Sum-rule bounds on the π polarizability of 2-chloropyridine

2-Chloropyridine, C₅H₄ClN, is the planar ring N–C(Cl)–CH–CH–CH–CH, numbered 1 to 6 in that order, with Cl7 on C2. The ring atoms lie on a circle in the yz plane, with z pointing from its centre to N1 and numbers increasing from +z towards +y, and outside bonds are radial. It has N1–C2 = 1.31, C2–C3 = 1.40, C3–C4 = 1.40, C4–C5 = 1.40, C5–C6 = 1.40, C6–N1 = 1.33, C2–Cl7 = 1.75 and C–H = 1.09 Å. Ĥ is the Coulomb Hamiltonian of 8 π electrons (50 more are frozen) in 7 orbitals: π₁² π₂² π₃² π₄² of Hartree–Fock (RHF) in cc-pVDZ, and the 3 virtual π combinations closest to the STO-3G space. Its rounded integrals define a finite-basis problem, not the continuum one. Energies are in Eh, with totals counted from E(RHF) = −705.633 Eh. The Fock levels are π₁ −0.577 (27% on C2), π₂ −0.476 (70% on Cl7), π₃ −0.394 (34% on C4), π₄ −0.348 (25% on C5), π₅ 0.198 (36% on C4), π₆ 0.207 and π₇ 0.431 (18% each on C4 and C5). Percentages are uncertified weights of orbitals on atoms and, below, of vectors in excitations i → a of the RHF determinant (only the largest are listed).

ψ is the lowest of 490 ¹A′ states (in Cs). An excited state n, at ω above it, has strength s = |⟨n|Y|ψ⟩|², where Y sums the electrons' coordinates. Bound α_yy = 2Σs/ω, and likewise α_zz, in atomic units, from the sums m_k = Σsωᵏ, which are expectation values in ψ, and a sharp floor under ω. Bounds are rounded outwards. Widths are taken from the printed bounds; other table entries, intermediate steps and diagnostics use unrounded values.

Y takes ψ into 489 excited ¹A′ states, as 47% π₄ → π₅ and 39% π₃ → π₆. The lowest (45% π₄ → π₅) has ω ≥ Δ = 0.241. Both ψ and Δ come from an untimed diagonalization, and are then verified. The sums are m₀ = 4.82844, m₁ = 2.07910, m₂ = 0.922597 and m₃ = 0.432481. Putting every ω at Δ gives Unsöld's α_yy ≤ 2m₀/Δ = 9.6569/0.241 ≈ 40.1. The mean is a₁ = m₁/m₀ = 0.43060, so by convexity α_yy ≥ 9.6569/0.43060 ≈ 22.4. With the variance b₁² = m₂/m₀ − a₁² ≈ 0.00566, the worst case is a 2×2 matrix with elements a₁, b₁ and a* that has one level at Δ. That needs a* = 0.241 + 0.00566/(0.43060 − 0.241) ≈ 0.2709, so α_yy ≤ 9.6569/(0.43060 − 0.00566/0.2709) ≈ 23.6. From m₃ the true element is a₂ ≈ 0.8572, and 9.6569/(0.43060 − 0.00566/0.8572) ≈ 22.77 is a lower bound again. In general the sums through m_2k fix k Lanczos steps, and α_yy = 2m₀/(a₁ − b₁²/(a₂ − b₂²/…)). As the derivatives of 1/ω alternate in sign, this is too low when cut off after a_k (Gauss), and too high when closed by the a* that puts a pole at Δ (Radau):
k | a_k | b_k | a* | α_yy ≥ | ≤ | width/middle
1 | 0.4306 | 0.07526 | 0.2709 | 22.4 | 23.6 | 5.2%
2 | 0.8572 | 0.2969 | 0.3914 | 22.77 | 22.91 | 0.61%
3 | 0.7918 | 0.5111 | 0.8932 | 22.829 | 22.869 | 0.18%
4 | 1.143 | 0.3897 | 0.8479 | 22.8558 | 22.8640 | 0.036%
5 | 1.330 | 0.5731 | 0.9218 | 22.8604 | 22.8626 | 0.0096%

The 5 steps take 2 ms. At k = 2, Gauss puts the rounded strengths 4.691 at 0.418 and 0.138 at 0.870, and Radau 0.150 at 0.241, 4.613 at 0.429 and 0.065 at 1.010. The uncertified spectrum's main lines are 0.277 at 0.374 (16% π₄ → π₇), 3.37 at 0.425 (32% π₃ → π₆) and 0.652 at 0.431 (44% π₃ → π₅). Radau's pole at Δ gives 5.5% of its bound, and the real level 2.9% of α_yy. The upper side has 32% of the unrounded slack. The oscillator strengths sum to 2m₁ = 4.16, against 8 active electrons.

Z takes ψ into 489 excited ¹A′ states, as 48% π₄ → π₆ and 38% π₃ → π₅. The lowest (45% π₄ → π₅) has ω ≥ Δ = 0.241. Here m₀ = 4.378, so α_zz ≤ 8.757/0.241 ≈ 36.4, and then:
k | a_k | b_k | a* | α_zz ≥ | ≤ | width/middle
1 | 0.4400 | 0.07138 | 0.2666 | 19.90 | 20.81 | 4.5%
2 | 0.8609 | 0.2557 | 0.3510 | 20.172 | 20.250 | 0.39%
3 | 0.9697 | 0.4288 | 0.5383 | 20.196 | 20.211 | 0.074%

By each table's last row, the difference α_yy − α_zz lies in [2.6494, 2.6666], and its sign is settled at k = 1. At a frequency ν < 0.241, 2/ω becomes 1/(ω − ν) + 1/(ω + ν). At k = 5, the ν² coefficient of α_yy lies in [134.73, 135.19], and α_yy(ν) in:
ν | k = 1 | k = 2 | k = 5
0.072 | [23.0, 24.6] | [23.46, 23.66] | [23.5833, 23.5887]
0.14 | [25.0, 28.2] | [25.62, 26.12] | [25.897, 25.931]
0.22 | [30.3, 56.2] | [31.4, 36.9] | [32.9, 34.6]